Choosing N-representability conditions beyond P, Q and G: one B≡C bond of the anion [CH-]=BS

The anion CH₂BS⁻ (SMILES [CH-]=BS). It lies in the xy plane. Bond lengths in Å: C–B 1.31. We keep 6 electrons in 8 localized RHF/cc-pVDZ orbitals, and freeze the other 24. Filled in the mean field: 1 = σ(C–B), 2 = πz(C–B), 3 = π(C–B). Empty: 4 = π*(C–B), 5 = πz*(C–B), 6 = σ*(C–B), 7 = outer πz(C–B), 8 = outer π(C–B). Outer orbitals lie beyond the valence shells.

H = Σ h_pq E_pq + ½ Σ (pq|rs)(E_pq E_rs − δ_qr E_ps), where E_pq = a_p†a_q + b_p†b_q, and a and b annihilate up and down electrons. Our bounds are for this finite model, defined by these rounded integrals, with h_pq = h_qp, (pq|rs) = (qp|rs) = (rs|pq) and all others zero. Repulsion integrals under 15 were replaced by their mean field. All energies are in millihartree.
h11 = −2997, h22 = −2150, h33 = −2121, h44 = −1881, h55 = −1832, h66 = −1601, h77 = −1380, h88 = −1381, h16 = −224, h25 = −191, h27 = 492, h34 = −210, h38 = 491, h46 = −1, h48 = 9, h57 = 37, h68 = −2
(11|11) = 676, (11|22) = 481, (11|33) = 474, (11|44) = 479, (11|55) = 470, (11|66) = 628, (11|77) = 455, (11|88) = 453, (22|22) = 429, (22|33) = 385, (22|44) = 396, (22|55) = 417, (22|66) = 467, (22|77) = 395, (22|88) = 361, (33|33) = 415, (33|44) = 422, (33|55) = 385, (33|66) = 460, (33|77) = 358, (33|88) = 382, (44|44) = 461, (44|55) = 419, (44|66) = 488, (44|77) = 364, (44|88) = 384, (55|55) = 450, (55|66) = 481, (55|77) = 377, (55|88) = 355, (66|66) = 627, (66|77) = 440, (66|88) = 436, (77|77) = 384, (77|88) = 347, (88|88) = 371
(12|12) = 74, (13|13) = 73, (14|14) = 28, (15|15) = 27, (16|16) = 117, (17|17) = 46, (18|18) = 48, (23|23) = 18, (25|25) = 107, (26|26) = 28, (27|27) = 71, (34|34) = 112, (36|36) = 28, (38|38) = 67, (45|45) = 18, (46|46) = 43, (48|48) = 39, (56|56) = 43, (57|57) = 39, (67|67) = 27, (68|68) = 26, (78|78) = 15
(11|16) = 66, (11|25) = 39, (11|27) = −149, (11|34) = 43, (11|38) = −149, (11|48) = −23, (11|57) = −26, (22|16) = 44, (22|25) = 48, (22|27) = −87, (22|34) = 43, (22|38) = −80, (22|57) = −20, (33|16) = 35, (33|25) = 32, (33|27) = −79, (33|34) = 38, (33|38) = −85, (44|16) = 28, (44|25) = 21, (44|27) = −89, (44|34) = 23, (44|38) = −97, (55|16) = 18, (55|27) = −95, (55|38) = −86, (66|16) = 63, (66|25) = 32, (66|27) = −143, (66|34) = 34, (66|38) = −142, (66|48) = −21, (66|57) = −25, (77|16) = 53, (77|25) = 56, (77|27) = −75, (77|34) = 50, (77|38) = −71, (77|48) = −15, (77|57) = −20, (88|16) = 43, (88|25) = 38, (88|27) = −71, (88|34) = 45, (88|38) = −75
(12|17) = −50, (12|56) = 51, (12|67) = −20, (13|18) = −51, (13|46) = 51, (13|68) = −15, (14|36) = 26, (14|68) = −23, (15|26) = 26, (15|67) = −22, (16|25) = 84, (16|27) = −28, (16|34) = 85, (16|38) = −22, (16|48) = −52, (16|57) = −52, (17|56) = −36, (17|67) = 15, (18|46) = −38, (23|45) = 15, (25|34) = 87, (25|48) = −34, (25|57) = −44, (26|67) = −22, (27|38) = 53, (27|57) = 20, (34|48) = −43, (34|57) = −37, (36|68) = −21, (48|57) = 29

How cheaply can we bound the energy E of the lowest singlet to within 2? The variational 2-RDM (two-electron reduced density matrix) lower bound, or bootstrap, is a semidefinite program. Its unknowns are the one- and two-body moments (expectation values), and it minimizes ⟨H⟩ under conditions that the true state meets. The moments that it finds, the minimizer, need not be those of any state. They can be taken real, and averaged over spin rotations and the changes of orbitals' signs that leave H unchanged. We start with the sum rules ⟨N⟩ = 6, ⟨E_pq N⟩ = 6⟨E_pq⟩ and ⟨S²⟩ = 0, and with ⟨O†O⟩ ≥ 0 for every O that removes two electrons (the P condition), adds two (Q) or moves one (G). At each step we try further conditions, going on to larger ones, up to a limit, if none gains much. We shortlist them by their results, and from that list keep the cheapest that meets the target, or else the cheapest that gains at least three quarters as much as the best.

For orbital 1, say, α1 = a1†a1, β1 = b1†b1, α1′ = 1 − α1, n1 = E11, m1 = 2 − n1, S1 is its spin, and z1, s1 and d1 project on zero, single and double occupation. A configuration lists the number of electrons in each orbital. The upper bound comes from a truncated configuration-interaction (CI) trial state, here multireference CISD (up to two electrons moved from 22200000 or 21111000), at −8074.09. Its main configurations, with their weights rounded down, are 22200000 93.8%, 21111000 1.9%, 22020000 1.1%, 20202000 1.0%, 12110100 0.36%, 11201100 0.36%. We build several such states with the help of full CI, which is affordable here, and pick one with a small error. Full CI also guides the search, by showing how much is left to gain. Numbers are computed in floating point unless they are called proved. Proved bounds are rounded outwards. Unproved energies and gains can be off by 1 in their last digit, as we round them so that they add up. Working uses the printed numbers, an expectation value given without working uses the unrounded moments, and a 0 may be a small number rounded.

Step 1. P, Q and G give −8085.70, which leaves a gap of 11.61. We show a few of the moments, rounded, in units of 10⁻⁴. We mostly pick ones that differ a lot from the trial state's, or that a test below depends on.
moment | meaning | trial state | minimizer
d7 | outer πz(C–B) doubly occupied | 18 | 42
m1n7 | holes in σ(C–B) times electrons in outer πz(C–B) | 16 | 143
S2·S4 | spin correlation of πz(C–B) and π*(C–B) | 9 | −85
S2·S7 | spin correlation of πz(C–B) and outer πz(C–B) | −32 | −42
S3·S5 | spin correlation of π(C–B) and πz*(C–B) | 9 | −83
E42E53 | electrons from πz(C–B) to π*(C–B) and from π(C–B) to πz*(C–B) | 1255 | 2259
E51E62 | electrons from σ(C–B) to πz*(C–B) and from πz(C–B) to σ*(C–B) | −9 | −579
Against the trial state, the minimizer changes the terms of H that move no electrons by +16.1. Among the others, it saves most on moving two electrons from πz(C–B) and π(C–B) to π*(C–B) and πz*(C–B) (−4.0), then two electrons from σ(C–B) and πz(C–B) to πz*(C–B) and σ*(C–B) (−3.5), then two electrons from σ(C–B) and π(C–B) to π*(C–B) and σ*(C–B) (−3.4).
With K = n4 + n5 + n6 + n7 + n8 electrons excited, ⟨K(K − 1)⟩/⟨K⟩ would be 1 for double excitations alone. It is 1.08 in the trial state and 1.60 in the minimizer, whose excitations come in larger bunches.

Erdahl's T1 condition is ⟨O†O + OO†⟩ ≥ 0 for any sum O of products of three annihilators. The three-body terms cancel. T2 is like T1, but for products of a creator followed by two annihilators. The negative eigenvalues of the whole T1 matrix, over spin orbitals, add up to −1127 in those units, with most weight on products of the orbitals 234 (8%), 235 (8%), 138 (6%) and 127 (6%). Those of T2 add up to −10597, led by 1†23 (2%), 4†25 (2%), 5†34 (1%) and 1†16 (1%).

To find the numbered tests, we scan thousands of simple inequalities at the minimizer, and pick a few that it breaks, favouring short ones with a large estimated gain. For contrast, we sometimes add one that it meets.

(1) An odd number of electrons in πz(C–B) leaves a net spin. With Y = m2 − 1 and T = S2 + 2 S7, Y + 2Tz is odd, so its square is at least 1, and averaging over rotations gives 3Y² + 4T² ≥ 3.
⟨Y²⟩ = ⟨1 − m2 + 2 z2⟩ = 10000 − 659 + 2(171) = 9683
⟨T²⟩ = ⟨¾ s2 + 3 s7 + 4 S2·S7⟩ = ¾(316) + 3(24) + 4(−42) = 141
⟨3Y² + 4T² − 3⟩ = 3(9683) + 4(141) − 30000 = −387, which is impossible. The trial state gives 20.5.

(2) This tests the amplitude for moving two electrons from σ(C–B) and πz(C–B) to πz*(C–B) and σ*(C–B) with the T1 operators u = b1a2a7, v = a5b6a7 and w = b5a6a7, writing (u,v) for ⟨u†v + vu†⟩.
(u,u) = ⟨β1α2α7 + β1′α2′α7′⟩ = ⟨½ n7 + ¼ m1m2 − ¼ m1n7 − ¼ m2n7 − ⅓ S1·S2 − ⅓ S1·S7 + ⅓ S2·S7⟩ = ½(108) + ¼(199) − ¼(143) − ¼(159) − ⅓(−24) − ⅓(5) + ⅓(−42) ≈ 20.6
(v,v) = ⟨α5β6α7 + α5′β6′α7′⟩ = ⟨1 − ½ n5 − ½ n6 − ½ n7 + ¼ n5n6 + ¼ n5n7 + ¼ n6n7 − ⅓ S5·S6 + ⅓ S5·S7 − ⅓ S6·S7⟩ = 10000 − ½(574) − ½(151) − ½(108) + ¼(79) + ¼(30) + ¼(62) − ⅓(−53) + ⅓(4) − ⅓(12) ≈ 9641
(w,w) = ⟨β5α6α7 + β5′α6′α7′⟩ = ⟨1 − ½ n5 − ½ n6 − ½ n7 + ¼ n5n6 + ¼ n5n7 + ¼ n6n7 − ⅓ S5·S6 − ⅓ S5·S7 + ⅓ S6·S7⟩ = 10000 − ½(574) − ½(151) − ½(108) + ¼(79) + ¼(30) + ¼(62) − ⅓(−53) − ⅓(4) + ⅓(12) ≈ 9647
(u,v) = ⟨−a5†b6†b1a2⟩ = ⟨−⅙ E51E62 − ⅓ E61E52⟩ = −⅙(−579) − ⅓(−1096) ≈ 462
(u,w) = ⟨a6†b5†b1a2⟩ = ⟨⅓ E51E62 + ⅙ E61E52⟩ = ⅓(−579) + ⅙(−1096) ≈ −376
(v,w) = ⟨−a5†b6†b5a6⟩ = ⟨⅔ S5·S6⟩ = ⅔(−53) ≈ −35
For O = 20u − v + w, (O,O) = 400(20.6) + 9641 + 9647 − 40(462) + 40(−376) − 2(−35) = −5922, which is impossible. The trial state gives 5038. Mixing in 5922/10960 ≈ 54% of the trial state would repair it, so alone it can close at most that much of the gap.

(3) The spin of outer πz(C–B) can't pair fully with πz(C–B) and πz*(C–B) at once. They have spin j ≤ 1, and its product with a spin ½ is at least −(j + 1)/2. So S7·(S2 + S5) ≥ −s7.
⟨s7 + S2·S7 + S5·S7⟩ = 24 + (−42) + 4 = −14, which is impossible. The trial state gives 11.1. So alone it can close at most 14/25.1 ≈ 56% of the gap.

T2′ extends T2 by letting each of its two squares add its own single annihilators, on any of the same orbitals, to O. Braces limit O to some orbitals. Three sets in braces give the orbitals for each of O's three factors. Doublet or quartet limits O to that spin.
A condition's cost is its number of Lagrange multipliers: one for an equation or inequality, and r(r + 1)/2 for each spin block with r rows, which makes 6304 for P, Q and G. Its least eigenvalue is that of its matrix at the current minimizer, in the moments' units, with a row for each distinct product of operators. Its gain is the rise in the bound when we add it and solve again.
To search for good orbitals for a type of condition, we estimate the gains of many choices, solve with up to three of the most promising, and list the best. Other candidates may just take the orbitals of a numbered test. In all we solve with 25 conditions, and list 12. From a long list like this one we also drop some at random, but never the best of all.
condition | cost | least eigenvalue | gain
(2) alone | 1 | – | 0.15
(3) alone | 1 | – | 0.15
(1) alone | 1 | – | 0.45
(2) with any coefficients | 6 | −16 | 0.18
(1) for every choice of orbitals | 56 | – | 0.84
T2′ on {2,7} | 81 | −17 | 0.49
(3) for every choice of orbitals | 168 | – | 0.59
quartet T2 on {5,7,8}†{2,4,7,8}{3,4,7,8} | 465 | −21 | 1.19
T1 on {3,8}{4,5}{2,3,5,7,8} | 543 | −45 | 0.47
T1 on {1,6}{2,5,8}{3,4,7} | 837 | −34 | 0.88
quartet T2 on {1,3,4,6,8} | 1275 | −28 | 1.91
T2 on {1,6,7}†{1,2,7}{2,5,6} | 1626 | −30 | 1.08
We keep quartet T2 on {1,3,4,6,8}, and the gap falls to 9.70.

Step 2. The unit is now 10⁻⁵.
moment | meaning | trial state | minimizer
d7 | outer πz(C–B) doubly occupied | 179 | 412
S2·S4 | spin correlation of πz(C–B) and π*(C–B) | 87 | −709
S2·S7 | spin correlation of πz(C–B) and outer πz(C–B) | −318 | −373
S3·S5 | spin correlation of π(C–B) and πz*(C–B) | 88 | −782
E51E62 | electrons from σ(C–B) to πz*(C–B) and from πz(C–B) to σ*(C–B) | −92 | −5466
⟨K(K − 1)⟩/⟨K⟩ is 1.53, against 1.08 in the trial state.

The negative eigenvalues of T1 add up to −8295, led by 235 (9%), 234 (9%), 127 (9%) and 225 (6%). Those of T2 add up to −76016, led by 4†25 (2%), 5†34 (2%), 1†23 (2%) and 3†17 (2%).

(4) Let T = S2 + S7 + S8, the spin of πz(C–B), outer πz(C–B) and outer π(C–B), and X = s2 − s7 − s8. If just 2 is singly occupied, X = 1 and a spin is left over, so T² ≥ ¾. Otherwise X ≤ 0. So T² ≥ ¾X.
⟨T² − ¾X⟩ = ⟨(3/2) s7 + (3/2) s8 + 2 S2·S7 + 2 S2·S8 + 2 S7·S8⟩ = (3/2)(183) + (3/2)(409) + 2(−373) + 2(−101) + 2(65) = 70, so it holds. The trial state gives 657.

(5) The spin of outer πz(C–B) can't pair fully with πz(C–B) and π(C–B) at once. They have spin j ≤ 1. So S7·(S2 + S3) ≥ −s7.
⟨s7 + S2·S7 + S3·S7⟩ = 183 + (−373) + (−38) = −228, which is impossible. The trial state gives 115.

(6) W = 3 S2·S7 + S3·S7 vanishes unless outer πz(C–B) has an unpaired electron. If only orbital 2 has one too, W ≥ −9/4, and if only 3 has, W ≥ −¾. If both have, W is 1 in the quartet and −1 ± ½√7 in the doublets. So, rounding down, W ≥ −(19/8) s7.
⟨(19/8) s7 + 3 S2·S7 + S3·S7⟩ = (19/8)(183) + 3(−373) + (−38) ≈ −722, which is impossible. The trial state gives 86.

We can ask that a few orbitals have a positive reduced density matrix, with only the electron numbers and spins that the other orbitals can complete. Its higher moments are new unknowns, shared with any other condition on those orbitals. A density matrix has a row for each allowed state. Higher moments are chosen to make the least eigenvalue as large as possible, even where kept conditions share them.
We solve with 27 conditions, and list 12.
condition | cost | least eigenvalue | gain
(6) alone | 1 | – | 0.34
density matrix of {2,3,7} | 105 | −11 | 0.42
density matrix of {2,7,8} | 105 | −11 | 0.41
(5) for every choice of orbitals | 168 | – | 0.24
T2′ on {2,6,7} | 606 | −166 | 0.40
T1 on {2,5,6}{1,2,5,7}{1,5,6,7} | 796 | −305 | 0.67
T1 on {1,2,5,6,7,8} | 2695 | −306 | 1.10
T2′ on {2,5,6,7} | 2928 | −191 | 0.63
T1 on {1,4,5,6}{1,2,3,6,7}{1,2,3,6,7} | 3838 | −392 | 1.16
T1 on {1,2,3,5,6,7,8} | 6958 | −308 | 1.53
T2 on {1,2,3,5,6,7}†{1,2}{1,2,4,5,6,7} | 8745 | −200 | 1.37
T2 on {1,2,5,6,7} | 9150 | −310 | 2.10
We keep T2 on {1,2,5,6,7}, and the gap falls to 7.60.

Step 3. The unit is now 10⁻⁴.
moment | meaning | trial state | minimizer
m3n4 | holes in π(C–B) times electrons in π*(C–B) | 756 | 917
m3n8 | holes in π(C–B) times electrons in outer π(C–B) | 100 | 159
S2·S3 | spin correlation of πz(C–B) and π(C–B) | −9 | 68
S2·S4 | spin correlation of πz(C–B) and π*(C–B) | 9 | −71
E42E53 | electrons from πz(C–B) to π*(C–B) and from π(C–B) to πz*(C–B) | 1255 | 1892
⟨K(K − 1)⟩/⟨K⟩ is 1.48, against 1.08 in the trial state.

The negative eigenvalues of T1 add up to −531, led by 234 (13%), 235 (12%), 236 (7%) and 225 (6%). Those of T2 add up to −5383, led by 2†34 (2%), 5†34 (2%), 4†25 (2%) and 3†25 (2%).

(7) X = n4 + n8 − m3, the electrons in π(C–B), π*(C–B) and outer π(C–B) less 2, takes integer values, so X² ≥ X.
⟨X⟩ = ⟨n4 + n8 − m3⟩ = 587 + 96 − 660 = 23
⟨X²⟩ = ⟨m3 + n4 + n8 + 2 z3 + 2 d4 + 2 d8 − 2 m3n4 − 2 m3n8 + 2 n4n8⟩ = 660 + 587 + 96 + 2(191) + 2(164) + 2(29) − 2(917) − 2(159) + 2(23) = 5
⟨½X(X − 1)⟩ = ½(5) − ½(23) = −9, which is impossible. The trial state gives 10. So alone it can close at most 9/19 ≈ 47% of the gap.

We solve with 11 conditions, and list 10.
condition | cost | least eigenvalue | gain
(7) alone | 1 | – | 0.04
density matrix of {3,4,8} | 105 | −0.18 | 0.06
density matrices of {1,3,4,8} and {3,4,6,8} | 1804 | −0.34 | 0.77
T2 on {3,4,5}†{1,2,3}{2,4,5,6} | 2976 | −50 | 0.39
T1 on {1,2,3,5,6,7,8} | 6958 | −15 | 0.53
quartet T2 on {2,3,4,5,6,7}†{1,3,4,5,6,8}{2,3,4,5,6,8} | 8001 | −34 | 0.99
T2 on {1,3,4,6,8} | 9150 | −17 | 1.22
all of T1 | 15792 | −47 | 1.76
T2′ on {1,2,4,5,6,8}†{1,2,3,5}{1,3,4,6} | 19734 | −70 | 1.45
T2 on {1,2,3,4,5,6}†{1,2,3,4,5}{2,3,4,5,6} | 25005 | −66 | 1.05
We keep all of T1, and the gap falls to 5.84.

Step 4.
moment | meaning | trial state | minimizer
m2 | holes in πz(C–B) | 552 | 631
m3 | holes in π(C–B) | 568 | 649
n4 | electrons in π*(C–B) | 499 | 575
E43² | a pair from π(C–B) to π*(C–B) | −2185 | −2384
E52E43 | electrons from πz(C–B) to πz*(C–B) and from π(C–B) to π*(C–B) | −2776 | −2931
Against the trial state, the minimizer changes the terms of H that move no electrons by +10.3. Among the others, it saves most on moving two electrons from πz(C–B) and π(C–B) to π*(C–B) and πz*(C–B) (−2.7), then a pair from π(C–B) to π*(C–B) (−2.2), then a pair from πz(C–B) to πz*(C–B) (−1.7).
⟨K(K − 1)⟩/⟨K⟩ is 1.35, against 1.08 in the trial state.

The negative eigenvalues of T2 add up to −1999, led by 3†14 (2%), 8†27 (2%), 5†27 (2%) and 4†34 (2%).

We solve with 6 conditions, and list 5.
condition | cost | least eigenvalue | gain
density matrix of {1,3,4,8} | 902 | −0.19 | 0.51
T2′ on {1,3,4,6,8} | 10455 | −9.9 | 0.47
T2′ on {1,2,4,5,6,8}†{1,2,3,5}{1,3,4,6} | 19734 | −17 | 0.60
quartet T2 | 25200 | −13 | 1.22
T2′ on {1,3,4,5,6,8} | 30201 | −14 | 0.64
We keep quartet T2, and the gap falls to 4.62.

Step 5.
moment | meaning | trial state | minimizer
m2 | holes in πz(C–B) | 552 | 628
m3 | holes in π(C–B) | 568 | 645
n5 | electrons in πz*(C–B) | 478 | 546
E43² | a pair from π(C–B) to π*(C–B) | −2185 | −2333
E52E43 | electrons from πz(C–B) to πz*(C–B) and from π(C–B) to π*(C–B) | −2776 | −3004
⟨K(K − 1)⟩/⟨K⟩ is 1.25, against 1.08 in the trial state.

The negative eigenvalues of T2 add up to −449, led by 4†34 (4%), 3†14 (3%), 4†38 (3%) and 5†25 (3%).

condition | cost | least eigenvalue | gain
T2 on {1,2,3,4,6,8} | 27531 | −4.3 | 0.09
T2′ on {1,2,3,4,5,6} | 30201 | −12 | 0.41
T2′ on {1,3,4,5,6,8} | 30201 | −6.0 | 0.13
We keep T2′ on {1,2,3,4,5,6}, and the gap falls to 4.21.

In one more step we solve with 3 conditions, but the one that we would keep narrows the gap by only 3%. We stop without it.

These five additions cost 81618, and fall short of the target. Leaving out each addition in turn would lose 0.00, 0.00, 0.38, 0.75 and 0.41. For comparison, P, Q and G would leave 7.46 with all of T1 at a cost of 15792, or 1.57 with all of T2′ at a cost of 164856.

For the conditions that we kept, the Lagrange multipliers write H as a constant plus terms with nonnegative expectation values (a sum-of-squares certificate, too long to print). Rounding them and the trial state, checking in exact arithmetic and rounding the result outwards proves −8078.30 ≤ E ≤ −8074.08.
Evaluating the certificate in the trial state shows where the remaining gap is, rounded so as to add up: 0.33 in P, 0.04 in Q, 1.60 in G, 0.06 in T2 on {1,2,5,6,7}, 0.42 in all of T1, 0.84 in quartet T2 and 0.92 in T2′ on {1,2,3,4,5,6}. The other condition has under 0.01. Full CI gives −8075.14, so 1.05 of the gap is the trial state's own error.